A sum of squares for the Majorana–Hubbard model on a graph of six sites and six bonds

The γᵢ are Hermitian, with γᵢγⱼ + γⱼγᵢ = 2δᵢⱼ, and act on 8 states, of both fermion parities. A string is a Hermitian product such as iγ₁γ₂, and squares to 1. Enclose the lowest eigenvalue E₀ of
  (a) H = −iγ₁γ₂ + iγ₂γ₃ − iγ₂γ₄ − iγ₃γ₅ + iγ₄γ₅ − iγ₄γ₆ + γ₂γ₃γ₄γ₅
  (b) H = iγ₁γ₂ + iγ₂γ₃ − 2iγ₂γ₄ − 2iγ₃γ₅ + iγ₄γ₅ + iγ₄γ₆ + 3γ₂γ₃γ₄γ₅

Bounds are rounded outwards (lower ones down, upper ones up). Unless stated otherwise, percentages come from the rounded numbers as printed.

(a) Giving each term its own lowest eigenvalue, E₀ ≥ −7. The aim is to write the energy as a constant plus squares A†A, whose means cannot be negative. Take
  A₁ = 4iγ₂γ₃ − 6γ₂γ₃γ₄γ₅ + γ₁γ₄ − 3iγ₂γ₃γ₅γ₆
    A₁†A₁ = 62 + 48iγ₄γ₅ + 12γ₁γ₂γ₃γ₅ − 36iγ₄γ₆ + 6iγ₁γ₂γ₃γ₄γ₅γ₆
  A₂ = 4 + 9iγ₂γ₃ − 3iγ₄γ₅ − 4γ₁γ₃ − 3γ₃γ₄ + 3γ₂γ₅
    A₂†A₂ = 140 + 72iγ₂γ₃ − 24iγ₄γ₅ + 72γ₂γ₃γ₄γ₅ − 72iγ₁γ₂ − 72iγ₂γ₄ − 72iγ₃γ₅ − 24γ₁γ₂γ₃γ₅
Let W = 2A₁†A₁ + A₂†A₂, and compare it with the energy term by term:
operator | coefficient in W | in 72H
iγ₁γ₂ | −72 | −72
iγ₂γ₃ | 72 | 72
iγ₂γ₄ | −72 | −72
iγ₃γ₅ | −72 | −72
iγ₄γ₅ | 2·48 − 24 = 72 | 72
iγ₄γ₆ | 2·(−36) = −72 | −72
γ₂γ₃γ₄γ₅ | 72 | 72
γ₁γ₂γ₃γ₅ | 2·12 − 24 = 0 | 0
iγ₁γ₂γ₃γ₄γ₅γ₆ | 2·6 = 12 | 0
1 | 2·62 + 140 = 264 | 0
So 72H = W − 264 − 12iγ₁γ₂γ₃γ₄γ₅γ₆. As ⟨W⟩ ≥ 0 and no string's mean exceeds 1 in size, E₀ ≥ (−264 − 12)/72 = −23/6 ≥ −3.8334.

For an upper bound, start from the state with iγ₁γ₂ = iγ₃γ₅ = iγ₄γ₆ = 1. With c = cos θ and s = sin θ, U = exp(iθG/2) has U†PU = cP + i·sPG if P anticommutes with G. Apply U in turn for
  G = iγ₅γ₆, c₁ = 15/17, s₁ = 8/17
  G = iγ₁γ₃, c₂ = 4/5, s₂ = 3/5
Only products of the fixed strings have nonzero means in the starting state, so ⟨iγ₁γ₂⟩ = c₂ = 4/5, ⟨iγ₂γ₃⟩ = −s₂ = −3/5, ⟨iγ₂γ₄⟩ = 0, ⟨iγ₃γ₅⟩ = c₁c₂ = 12/17, ⟨iγ₄γ₅⟩ = −s₁ = −8/17, ⟨iγ₄γ₆⟩ = c₁ = 15/17, ⟨γ₂γ₃γ₄γ₅⟩ = −s₁s₂ = −24/85. This gives ⟨H⟩ = −4/5 − 3/5 − 12/17 − 8/17 − 15/17 − 24/85 = −318/85 ≤ −3.7411.

Hence −3.8334 ≤ E₀ ≤ −3.7411, a gap of 2.5% of the trial energy's depth below the spectrum's mean (at 0). Numerically (uncertified) E₀ ≈ −3.8284, so the upper bound has 95% of the slack. Of the unrounded lower bound's slack in the ground state, in shares rounded to add up, the squares in turn hold 67%, 33%, and the leftover terms 0%.

(b) Term by term, E₀ ≥ −11. Take
  A₁ = 4 + 4iγ₃γ₅ + 4iγ₄γ₅ + 3iγ₄γ₆ + 6γ₁γ₃ + 4γ₃γ₄ − γ₂γ₅ + 3iγ₁γ₃γ₄γ₅
    A₁†A₁ = 119 + 100iγ₄γ₅ + 24iγ₄γ₆ + 24γ₃γ₄γ₅γ₆ − 24iγ₁γ₅ − 8iγ₂γ₃ − 8iγ₂γ₄ − 24iγ₃γ₆ − 18γ₁γ₃γ₅γ₆ − 12γ₁γ₂γ₃γ₅ + 8γ₂γ₃γ₄γ₅
  A₂ = 4 + 12iγ₂γ₃ − 4iγ₃γ₅ − 8iγ₄γ₅ + 3γ₁γ₃ − 4γ₃γ₄ + 2γ₂γ₅ − 3γ₅γ₆
    A₂†A₂ = 278 + 80iγ₂γ₃ − 144iγ₃γ₅ − 32iγ₄γ₅ + 208γ₂γ₃γ₄γ₅ + 72iγ₁γ₂ − 128iγ₂γ₄ + 24iγ₁γ₅ + 24iγ₃γ₆ + 48iγ₄γ₆ + 12γ₁γ₂γ₃γ₅ + 18γ₁γ₃γ₅γ₆ − 24γ₃γ₄γ₅γ₆
Let W = A₁†A₁ + A₂†A₂:
operator | in W | in 72H
iγ₁γ₂ | 72 | 72
iγ₂γ₃ | −8 + 80 = 72 | 72
iγ₂γ₄ | −8 − 128 = −136 | −144
iγ₃γ₅ | −144 | −144
iγ₄γ₅ | 100 − 32 = 68 | 72
iγ₄γ₆ | 24 + 48 = 72 | 72
γ₂γ₃γ₄γ₅ | 8 + 208 = 216 | 216
γ₃γ₄γ₅γ₆ | 24 − 24 = 0 | 0
iγ₁γ₅ | −24 + 24 = 0 | 0
iγ₃γ₆ | −24 + 24 = 0 | 0
γ₁γ₃γ₅γ₆ | −18 + 18 = 0 | 0
γ₁γ₂γ₃γ₅ | −12 + 12 = 0 | 0
1 | 119 + 278 = 397 | 0
So 72H = W − 397 − 8iγ₂γ₄ + 4iγ₄γ₅. Thus E₀ ≥ (−397 − 8 − 4)/72 = −409/72 ≥ −5.6806.

For an upper bound, start from the uniform mixture with iγ₂γ₄ = −1, iγ₃γ₅ = 1. Apply U in turn for
  G = iγ₂γ₅, c₁ = 3/5, s₁ = −4/5
  G = iγ₃γ₄, c₂ = 4/5, s₂ = −3/5
  G = γ₂γ₃γ₅γ₆, c₃ = 24/25, s₃ = 7/25
  G = γ₁γ₃γ₄γ₅, c₄ = 40/41, s₄ = 9/41
Then ⟨iγ₁γ₂⟩ = −c₃s₄ = −216/1025, ⟨iγ₂γ₃⟩ = s₁c₂c₄ + c₁s₂c₄ = −40/41, ⟨iγ₂γ₄⟩ = −c₁c₂c₃c₄ + s₁s₂c₃c₄ = 0, ⟨iγ₃γ₅⟩ = c₁c₂ − s₁s₂ = 0, ⟨iγ₄γ₅⟩ = s₁c₂c₃ + c₁s₂c₃ = −24/25, ⟨iγ₄γ₆⟩ = −s₃c₄ = −56/205, ⟨γ₂γ₃γ₄γ₅⟩ = −c₃c₄ = −192/205. This gives ⟨H⟩ = −216/1025 − 40/41 − 24/25 − 56/205 + 3·(−192/205) = −1072/205 ≤ −5.2292.

Hence −5.6806 ≤ E₀ ≤ −5.2292, a gap of 8.6% of the trial energy's depth below the spectrum's mean (at 0). Numerically E₀ ≈ −5.4940, so the upper bound has 59% of the slack. The squares hold 20%, 11%, and the leftover terms 69%.